Order of two Bloch levels at H in a body-centred cubic lattice with space group I4̄3m

A particle in the infinite continuum has H = −∇² + V, with

V = C₁ + 1.5 C₂ − 1.5 C₃
C₁ = cos 2x + cos 2y + cos 2z
C₂ = cos 2x cos y cos z + cyclic
C₃ = sin 2x sin y sin z + cyclic

Lengths are in units of a/2π and energies of (2πħ/a)²/2m, for a cube of side a. Reciprocal vectors G = (h, j, l) have integer entries with h + j + l even, and |G|² = h² + j² + l².

At Bloch vector k = (1, 0, 0), sector A is even under (x, y, z) → (x, −z, −y) and (−y, x, −z). Sector B is odd under (−y, −x, z) and (y, −x, −z). Bound their lowest levels, E_A and E_B, and Δ = E_B − E_A. “+ cyclic” adds the two images, under x → y → z → x, of all the terms before it in its sum.

Bounds are rounded outwards (lower ones down, upper ones up), and each term in a sum's upper bound is rounded up. Percentages and bounds on Δ come from the printed numbers.

Term by term V ≥ −(1×3 + 1.5×3 + 1.5×3) = −12, and subdividing the cell proves V ≥ v = −5.31.

Sector A has symmetrized waves of kinetic energy 1, 3, 3, …, of which nine are needed.

function | kinetic energy t | mean square
f₁ = cos x + cos y + cos z | 1 | 3/2
f₂ = cos x cos y cos z | 3 | 1/8
f₃ = sin x sin y sin z | 3 | 1/8
f₄ = cos 2x cos y + cos 2x cos z + cyclic | 5 | 3/2
f₅ = cos 3x + cos 3y + cos 3z | 9 | 3/2
f₆ = cos 2x cos 2y cos z + cyclic | 9 | 3/8
f₇ = sin 2x sin 2y sin z + cyclic | 9 | 3/8
f₈ = cos 3x cos y cos z + cyclic | 11 | 3/8
f₉ = sin 3x sin y sin z + cyclic | 11 | 3/8

C₁f₁ = (1/2) f₁ + f₄ + (1/2) f₅
C₂f₁ = (3/2) f₂ + (1/2) f₄ + f₆ + (1/2) f₈
C₃f₁ = (3/2) f₃ + f₇ + (1/2) f₉
Vf₁ = 0.5 f₁ + 2.25 f₂ − 2.25 f₃ + 1.75 f₄ + 0.5 f₅ + 1.5 f₆ − 1.5 f₇ + 0.75 f₈ − 0.75 f₉

So f₁ has energy θ = 1 + 0.5 = 1.5, and squared couplings (after normalization) w₂ = 2.25²/12 = 0.421875, w₃ = 2.25²/12 = 0.421875, w₄ = 1.75² = 3.0625, w₅ = 0.5² = 0.25, w₆ = 1.5²/4 = 0.5625, w₇ = 1.5²/4 = 0.5625, w₈ = 0.75²/4 = 0.140625 and w₉ = 0.75²/4 = 0.140625. W = V − v is nonnegative with mean 5.81 in f₁, so Cauchy–Schwarz gives W ≥ |Wf₁⟩⟨Wf₁|/⟨f₁, Wf₁⟩ (Aronszajn). This rank-one term lifts the lowest level of −∇² + v from −4.31 to at least E, for any E between that and the next level, −2.31, at which Σ w/(t + v − E) ≤ 5.81²/(E + 4.31) − 5.81. At E = −2.4 the left side is 0.84375/0.09 + 3.0625/2.09 + 1.375/6.09 + 0.28125/8.09 ≤ 9.375 + 1.466 + 0.226 + 0.035 = 11.102 and the right is at least 11.863, so E_A ≥ −2.4. V averages 1.25 in f₄, so f₁ + u f₄ has energy (1.5 + 3.5 u + 6.25 u²)/(1 + u²), and u = −0.33 gives E_A ≤ 0.93.

Sector B starts at t = 1, 5, 5, …, of which nine are needed.

function | t | mean square
g₁ = cos x − cos y | 1 | 1
g₂ = cos 2x cos y − cos x cos 2y | 5 | 1/2
g₃ = cos 2x cos z − cos 2y cos z | 5 | 1/2
g₄ = cos x cos 2z − cos y cos 2z | 5 | 1/2
g₅ = cos 3x − cos 3y | 9 | 1
g₆ = cos 2x cos y cos 2z − cos x cos 2y cos 2z | 9 | 1/4
g₇ = sin 2x sin y sin 2z − sin x sin 2y sin 2z | 9 | 1/4
g₈ = cos 3x cos y cos z − cos x cos 3y cos z | 11 | 1/4
g₉ = sin 3x sin y sin z − sin x sin 3y sin z | 11 | 1/4

C₁g₁ = (1/2) g₁ − g₂ + g₄ + (1/2) g₅
C₂g₁ = −(1/2) g₃ − (1/2) g₄ + (1/2) g₆ + (1/2) g₈
C₃g₁ = (1/2) g₇ + (1/2) g₉
Vg₁ = 0.5 g₁ − g₂ − 0.75 g₃ + 0.25 g₄ + 0.5 g₅ + 0.75 g₆ − 0.75 g₇ + 0.75 g₈ − 0.75 g₉

Here θ = 1 + 0.5 = 1.5, and w₂ = 1²/2 = 0.5, w₃ = 0.75²/2 = 0.28125, w₄ = 0.25²/2 = 0.03125, w₅ = 0.5² = 0.25, w₆ = 0.75²/4 = 0.140625, w₇ = 0.75²/4 = 0.140625, w₈ = 0.75²/4 = 0.140625 and w₉ = 0.75²/4 = 0.140625. Now W has mean 5.81, and E = −0.58 lies between −4.31 and −0.31. The sum is 0.8125/0.27 + 0.53125/4.27 + 0.28125/6.27 ≤ 3.010 + 0.125 + 0.045 = 3.180, against 5.81²/3.73 − 5.81 ≥ 3.239, so E_B ≥ −0.58. V averages 0.5 in g₂, so g₁ + u g₂ has energy (1.5 − u + 2.75 u²)/(1 + 0.5 u²), and u = 0.24 gives E_B ≤ 1.38.

So far −1.51 ≤ Δ ≤ 3.78, which leaves the order open. Now let P project on a sector's n functions of least kinetic energy, listed above or not. Ritz's upper bound ignores the rest. Schur's lower bound keeps the couplings to them, but lowers V to −5.31 among them. Aronszajn's lowers W = V + 5.31 ≥ 0 to WP(PWP)⁻¹PW, and also bounds the second level, which Temple's inequality needs.

sector | n | Ritz (upper) | Schur | Aronszajn | Temple | (upper − best lower)/splitting | time
A | 1 | 1.50 | −2.64 | −2.40 | no bound | 365% | 4 ms
A | 3 | 0.80 | −1.76 | −1.22 | −7.39 | 189% | 4 ms
A | 7 | 0.16 | 0.03 | 0.04 | −0.46 | 11% | 4 ms
A | 17 | 0.07954 | 0.07851 | 0.07856 | 0.06596 | 0.092% | 5 ms
A | 38 | 0.078697 | 0.078685 | 0.078686 | 0.078458 | 0.0010% | 7 ms
B | 1 | 1.50 | −0.71 | −0.58 | no bound | 194% | 4 ms
B | 4 | 1.29 | 0.95 | 0.98 | 0.76 | 29% | 3 ms
B | 9 | 1.158 | 1.143 | 1.144 | 1.121 | 1.3% | 4 ms
B | 25 | 1.1490 | 1.1479 | 1.1479 | 1.1432 | 0.10% | 5 ms
B | 64 | 1.1481067 | 1.1481044 | 1.1481044 | 1.1480820 | 0.00022% | 11 ms

Hence 1.0694074 ≤ Δ ≤ 1.0694207, and A is lower. The table's percentages take the splitting as 1.06941405. Among all the levels at this k (uncertified), E_A is band 4 and E_B is shared by bands 5 and 6.

First-order perturbation theory gives Δ = 0, missing the splitting. Second order gives 1.5 − 0.84375/2 − 3.0625/4 − 1.375/8 − 0.28125/10 ≈ 0.1125 for A, which is provably too high, by about 3.2% of |Δ|. For B it gives 1.5 − 0.8125/4 − 0.53125/8 − 0.28125/10 ≈ 1.2023, which is provably too high, by about 5.1% of |Δ|.

Against E_A ≈ 0.0787, at n = 7 the Ritz value, 0.1537, is 0.0750 too high and the Schur bound, 0.0352, is 0.0435 too low. The omitted part of the state has mean kinetic energy 14 and mean potential −1.0 (uncertified), where the bound assumes −5.31. Giving every omitted function the least of their kinetic energies, 11, makes the Schur bound −0.0300, which multiplies its error by 2.5. Using the floor −12 instead makes the Schur bound −1.3345, which multiplies its error by 32.